A ground-state bootstrap for a spin-½ chain with YY, X and Z terms

Each site n ∈ ℤ has a spin ½, with Pauli matrices Xₙ, Yₙ, Zₙ, and

H = Σₙ [−YₙYₙ₊₁ − Xₙ + 0.5 Zₙ].

Without a trial state, bound ⟨Xₙ⟩ and the energy per site, e, in every translation-invariant ground state.

Bounds are rounded outwards (lower ones down, upper ones up). Widths and percentages come from the printed bounds.

A ground state is stationary and no local operator A can lower its energy, so ⟨[H, A]⟩ = 0 and ⟨A†[H, A]⟩ ≥ 0. Here

[H, Xₙ] = 2i(0.5Yₙ + Yₙ₋₁Zₙ + ZₙYₙ₊₁),
[H, Yₙ] = 2i(−0.5Xₙ − Zₙ),
[H, Zₙ] = 2i(Yₙ − Yₙ₋₁Xₙ − XₙYₙ₊₁).

A semidefinite program over locally translation-invariant density matrices on three spins gives only ⟨Xₙ⟩ ≥ −1. Each line adds one equation, or the real part of one inequality, rescaled and with its strings translated to the origin. It was picked for its gain and brevity, from up to 12 violated ones tried at that step. Its value at the previous optimum and the program's new bound follow. Any last steps that gained almost nothing are left out.
- A = Y₁ + iY₁Y₂ − Z₁Y₂: ⟨11X₁ − 5X₁X₂ + 3Y₁Y₂ + 2Y₁Z₂Y₃⟩ ≥ 4 (was −16.00), and now ⟨Xₙ⟩ ≥ −0.165.
- A = 2Y₁ + iZ₁: ⟨5X₁ − 2Z₁ + 2Y₁Y₂⟩ ≥ 4 (was 0.65), and now ⟨Xₙ⟩ ≥ 0.292.
- A = Y₁: ⟨X₁ + 2Z₁⟩ = 0 (was −1.00), and now ⟨Xₙ⟩ ≥ 0.380.
- A = Y₁Z₂: ⟨2X₁ + X₁Z₂ − 2Y₁Y₂ + 2Z₁Z₂ + 2Y₁X₂Y₃⟩ = 0 (was −1.02), and now ⟨Xₙ⟩ ≥ 0.398.

Starting afresh from ⟨Xₙ⟩ ≤ 1:
- A = Y₁: ⟨X₁ + 2Z₁⟩ = 0 (was 1.00), and now ⟨Xₙ⟩ ≤ 0.895.
- A = Y₁Z₂: ⟨2X₁ + X₁Z₂ − 2Y₁Y₂ + 2Z₁Z₂ + 2Y₁X₂Y₃⟩ = 0 (was 1.79), and now ⟨Xₙ⟩ ≤ 0.824.

Starting afresh from e ≤ 1.416:
- A = 2Z₁ + 2iX₁Y₂ + iY₁X₂: ⟨13X₁ − 9Z₁ − 4X₁X₂ + 18Y₁Y₂ − 4Z₁Z₂ − 8Y₁Y₃⟩ ≥ 8 (was −31.33), and now e ≤ 0.114.
- A = 2X₁Z₂ + Y₁Y₂ + 2Z₁X₂: ⟨6X₁ + 3Z₁ + 16Y₁Y₂ + 16Y₁Y₃⟩ ≥ 0 (was −15.47), and now e ≤ −0.190.
- A = 2Y₁ + iZ₁: ⟨5X₁ − 2Z₁ + 2Y₁Y₂⟩ ≥ 4 (was −0.02), and now e ≤ −0.720.

The state may be averaged over complex conjugation and over the Pauli strings that commute with H, which settles many equations. With the remaining ones that fit the window (for single strings A within it), and the inequalities of all A on k adjacent spins, the bounds are as follows. Widths are those of e, relative to the estimate |e| ≈ 1.35629 from the trial state below.

spins | k | equations | ⟨Xₙ⟩ | e | width / |e| | time
3 | 2 | 6 | 0.508 to 0.824 | −1.416 to −1.220 | 14% | 0.1 s
4 | 3 | 28 | 0.606 to 0.781 | −1.388 to −1.309 | 5.8% | 0.5 s
5 | 3 | 120 | 0.619 to 0.753 | −1.376 to −1.328 | 3.5% | 2 s
6 | 3 | 496 | 0.622 to 0.735 | −1.369 to −1.339 | 2.2% | 49 s

A matrix-product state of bond dimension 32 has ⟨Xₙ⟩ = 0.6710 and proves e ≤ −1.35629. On five spins:

conditions | ⟨Xₙ⟩
equations only | −0.753 to 0.753
equations, k = 1 | 0.492 to 0.753
equations, k = 2 | 0.536 to 0.753
equations, k = 3 | 0.619 to 0.753
e ≤ −1.35629 only | 0.489 to 0.779
equations, k = 3, e ≤ −1.35629 | 0.619 to 0.696

The interval from commutators, of width 0.134, is 2.2 times narrower than the one from the trial energy, of width 0.290. On five spins positivity alone gives e ≥ −1.376, and commutators add nothing to these digits. Without a trial state, the best bounds are 0.622 ≤ ⟨Xₙ⟩ ≤ 0.735 and −1.369 ≤ e ≤ −1.339. They come from the first table's row for six spins. The programs' certificates are not printed.